How small can Cm⁴⁵⁺ be?

Cm⁴⁵⁺ (antimony-like curium) has 51 electrons and a fixed nucleus, with H = Σᵢ(−½∇ᵢ² − 96/rᵢ) + W (continuum, nonrelativistic, atomic units), where W sums 1/rᵢⱼ over 1275 pairs. What do bounds on energies prove about ⟨Σrᵢ⟩, ⟨Σrᵢ²⟩ and ⟨Σ1/rᵢ²⟩ in an exact ground state, of energy E?

Bounds are rounded outwards (lower ones down, upper ones up), as are the two percentages that pin ⟨Σ1/rᵢ²⟩. The gap and percentages come from the printed numbers.

The Hartree–Fock determinant [Kr] 4d¹⁰ 4f⁵ ⁶H° gives E ≤ −27145. So for an observable A and any number t, a lower bound L on H + tA gives, in the ground state, t⟨A⟩ ≥ L − E ≥ L + 27145. Smearing the 51 electrons to Gaussians of width s lowers their repulsion, and their difference from a screening charge (charges q shaped like exp(−r²/a²)) has a positive Coulomb energy. Dropping that square gives Onsager's inequality W ≥ Σᵢu(rᵢ) − D, with u(r) = maxₛ[Σq erf(r/√(a² + s²))/r − 1/(√(2π)s)] and D = ΣΣqq′/√(π(a² + a′²)). That leaves independent electrons, whose lowest levels we add up. At t = 0, (q, a) = (1.7, 0.015), (5.3, 0.042), (15.1, 0.1), (28.7, 0.26) gives D ≤ 6482.70 (the unrounded sum of self-energies near 76.9, 267, 910, 1264 and cross terms near 228, 286, 211, 833, 652, 1755). At a few radii, with one term for each Gaussian and the smeared electron's self-energy last, adding the terms as rounded:

r | best s | u(r) | screened charge 96 − ru
0.01 | 0.011 | 94 + 135 + 169 + 124 − 36 = 486 | 91.1
0.02 | 0.014 | 71 + 126 + 167 + 124 − 28 = 460 | 86.8
0.05 | 0.022 | 33.7 + 91.6 + 154.1 + 122.6 − 18.1 = 383.9 | 76.8
0.1 | 0.036 | 17.0 + 52.4 + 123.3 + 117.7 − 11.1 = 299.3 | 66.1
0.2 | 0.063 | 8.5 + 26.5 + 74.2 + 101.8 − 6.3 = 204.7 | 55.1
0.5 | 0.17 | 3.40 + 10.60 + 30.19 + 56.09 − 2.35 = 97.93 | 47.0

Lower bounds on the filled levels of −½∇² − 96/r + u are 1s² −4137.65, 2s² −790.03, 2p⁶ −769.80, 3s² −256.57, 3p⁶ −246.40, 3d¹⁰ −227.01, 4s² −112.54, 4p⁶ −107.69, 4d¹⁰ −98.66, 4f⁵ −86.74, so E ≥ −21027.32 − 6482.70 ≥ −27511. That gap, 366 or 1.3% of the upper bound's size, gets divided by t, so t can't be small, while a large t distorts the atom.

The virial theorem puts the kinetic energy at T ≤ 27511. Hardy's inequality gives ⟨Σ1/rᵢ²⟩ ≤ 8T ≤ 220088. Filling oscillator shells, 2 × 1.5 + 6 × 2.5 + 12 × 3.5 + 20 × 4.5 + 11 × 5.5 = 210.5, gives ⟨Σrᵢ²⟩ ≥ 210.5²/2T ≥ 0.80. Filling hydrogenic ones gives ⟨Σ1/rᵢ⟩ ≤ 2√((2/2 + 8/8 + 18/18 + 23/32)T) ≤ 640, so ⟨Σrᵢ⟩ ≥ 51²/640 ≥ 4.0. Adding tA to the one-electron potential, and refitting the screening, gives, around the best t:

A | t | L | ⟨A⟩
Σ1/rᵢ² | −0.015 | −28297 | ≤ 76800
Σ1/rᵢ² | −0.03 | −29205 | ≤ 68667
Σ1/rᵢ² | −0.07 | −32631 | ≤ 78372
Σ1/rᵢ² | 0.02 | −26604 | ≥ 27050
Σ1/rᵢ² | 0.05 | −25466 | ≥ 33580
Σ1/rᵢ² | 0.1 | −23962 | ≥ 31830
Σrᵢ | 200 | −25618 | ≥ 7.6
Σrᵢ | 500 | −23049 | ≥ 8.1
Σrᵢ | 1000 | −19296 | ≥ 7.8
Σrᵢ² | 500 | −26319 | ≥ 1.65
Σrᵢ² | 1000 | −25368 | ≥ 1.77
Σrᵢ² | 2000 | −23860 | ≥ 1.64

With the term 1000r², (q, a) = (1.4, 0.014), (5, 0.037), (13.6, 0.1), (31, 0.19) gives D ≤ 7589.42 and, per electron, the lower bounds 1s² −4101.37, 2s² −752.59, 2p⁶ −732.98, 3s² −204.95, 3p⁶ −196.46, 3d¹⁰ −181.19, 4s² −14.16, 4p⁶ −12.15, 4f¹⁴ −11.48, 4d −10.11, so H + tA ≥ −17778.41 − 7589.42 ≥ −25368. Hence ⟨Σrᵢ²⟩ ≥ (−25368 + 27145)/1000 ≥ 1.77. Compared with t = 0, this filling has 9 more in 4f, with 9 fewer in 4d.

With the term 500r, (q, a) = (1.6, 0.015), (5.2, 0.04), (14.9, 0.098), (29.1, 0.2) gives D ≤ 7543.57 and, per electron, the lower bounds 1s² −4091.58, 2s² −723.88, 2p⁶ −707.58, 3s² −156.80, 3p⁶ −149.99, 3d¹⁰ −138.14, 4s² 38.75, 4p⁶ 40.69, 4f¹⁴ 42.97, 4d 42.99, so H + tA ≥ −15505.13 − 7543.57 ≥ −23049. Hence ⟨Σrᵢ⟩ ≥ (−23049 + 27145)/500 ≥ 8.1.

The term −0.03/r² lowers the effective l of s states to √(¼ − 0.06) − ½ = −0.064. Then (q, a) = (1.7, 0.014), (5.3, 0.04), (15.5, 0.1), (28.4, 0.26) gives D ≤ 6591.54 and, per electron, the lower bounds 1s² −4774.93, 2s² −856.49, 2p⁶ −786.55, 3s² −271.67, 3p⁶ −249.76, 3d¹⁰ −228.12, 4s² −117.14, 4p⁶ −108.62, 4d¹⁰ −98.89, 4f⁵ −86.66, so H + tA ≥ −22613.44 − 6591.54 ≥ −29205. Hence ⟨Σ1/rᵢ²⟩ ≤ (−29205 + 27145)/(−0.03) ≤ 68667.

For comparison, per electron in the determinant's (not canonical) orbitals:

subshell | ⟨1/r²⟩ | ⟨r⟩ | ⟨r²⟩
1s | 18254 | 0.0157 | 0.000331
2s | 2078 | 0.0657 | 0.00506
2p | 695 | 0.0554 | 0.00371
3s | 499 | 0.162 | 0.0298
3p | 167 | 0.153 | 0.0271
3d | 97.7 | 0.133 | 0.0204
4s | 155 | 0.327 | 0.120
4p | 51.8 | 0.323 | 0.118
4d | 29.7 | 0.313 | 0.112
4f | 19.2 | 0.285 | 0.0925
sum over all 51 | 48825 | 10.2 | 2.99

So ⟨Σ1/rᵢ²⟩, of which 1s supplies 75%, is pinned between 68% and 141% of the determinant's value. The bound on ⟨Σrᵢ⟩ reaches 79% (from T alone, 39%), and that on ⟨Σrᵢ²⟩, of which 4d supplies 37%, reaches 59% (from T alone, 27%). Neither gets an upper bound, since for t < 0 the energy is unbounded below.